An electron in a layer with an electric field and a Robin wall: Temple and Lehmann bounds

In effective atomic units, H = −½ d²/dz² + ½z acts in the 1D continuum region 0 < z < 2, with ∂ψ/∂z = −½ψ at z = 0 and ψ = 0 at z = 2. The electric force is 0.5, towards the left wall. Enclose E, the second level.

Bounds, including intermediate ones, are rounded outwards (lower ones down, upper ones up). Gaps and percentages come from the printed numbers.

If E < ρ ≤ E₃, the third level, then (H − E)(H − ρ) ≥ 0. That gives Temple's E ≥ ⟨H⟩ − variance/(ρ − ⟨H⟩) whenever ⟨H⟩ < ρ. Since ½z ≥ 0, and the third level without it is at least 7.459, E₃ ≥ 7.459. Rounding down, take ρ = 7.4.

Put z = 2x and write ψ = f(x). On 0 < x < 1,
  Hf = [−f″ + 8x f]/8.
The measure is dx, and f needs f′(0) = −f(0) and f(1) = 0. The first three basis functions are
  f₁ = 1 − x,  Hf₁ = x − x²
  f₂ = x² − x³,  Hf₂ = −1/4 + (3/4)x + x³ − x⁴
  f₃ = x³ − x⁴,  Hf₃ = −(3/4)x + (3/2)x² + x⁴ − x⁵
i, j | ⟨fᵢ, fⱼ⟩ | ⟨fᵢ, Hfⱼ⟩ | ⟨Hfᵢ, Hfⱼ⟩
1, 1 | 1/3 | 1/12 | 1/30
1, 2 | 1/30 | 1/60 | 17/560
2, 2 | 1/105 | 19/840 | 461/5040
1, 3 | 1/60 | 1/105 | 31/1680
2, 3 | 1/168 | 83/5040 | 431/5040
3, 3 | 1/252 | 17/1260 | 263/2772

The 2×2 secular equation 104ε² − 364ε + 81 = 0 has roots 0.23883 and 3.2612 (rounded up), so E ≤ 3.2612. Lehmann's vector, which maximizes the Temple bound, is near
  f = f₁ − 11f₂ = 1 − x − 11x² + 11x³,
  Hf = 11/4 − (29/4)x − x² − 11x³ + 11x⁴,
with ⟨H⟩ = 2061/632 ≈ 3.261 and variance 3.232. Subtracting 3.232/4.139 ≈ 0.781 gives E ≥ 2.480.
The 3×3 secular equation 3696ε³ − 45612ε² + 112360ε − 24109 = 0 has roots 0.23692, 3.0364 and 9.0676 (rounded up), so E ≤ 3.0364. Lehmann's vector is near
  f = 2f₁ − 33f₂ + 22f₃ = 2 − 2x − 33x² + 55x³ − 22x⁴,
  Hf = 33/4 − (157/4)x + 31x² − 33x³ + 55x⁴ − 22x⁵,
with ⟨H⟩ = 15679/5164 ≈ 3.0362 and variance 0.1072. Subtracting 0.1072/4.364 ≈ 0.0246 gives E ≥ 3.0116.

More polynomials close the gap, which is given relative to Δ = E₃ − E ≈ 4.93:
functions | Ritz upper | Temple with Ritz's vector | Lehmann lower | gap/Δ | seconds
2 | 3.27 | 2.47 | 2.48 | 0.16 | 0.002
3 | 3.037 | 3.011 | 3.012 | 0.0051 | 0.003
4 | 3.0307 | 3.0115 | 3.0237 | 0.0014 | 0.004
5 | 3.028913 | 3.028850 | 3.028879 | 6.9e-6 | 0.006
7 | 3.02890983 | 3.02890904 | 3.02890951 | 6.5e-8 | 0.009

The lower bound that each floor gives, with three functions (the last is min Hψ/ψ for a polynomial with two nodes):
floor | ρ | Lehmann
potential's minimum | 7.459 | 3.0129
local energy | 7.96 | 3.0154
At ρ = 7.4, raising the lower bound from 3.012 to 3.02890951 closes 68% of the 3-function gap.

Local-energy bounds on the same level as the outer wall moves:
outer wall's z | lower | upper
1.4 | 5.6511 | 5.6512
1.8 | 3.5982 | 3.5983
2 | 3.0289 | 3.0290
2.6 | 2.1177 | 2.1178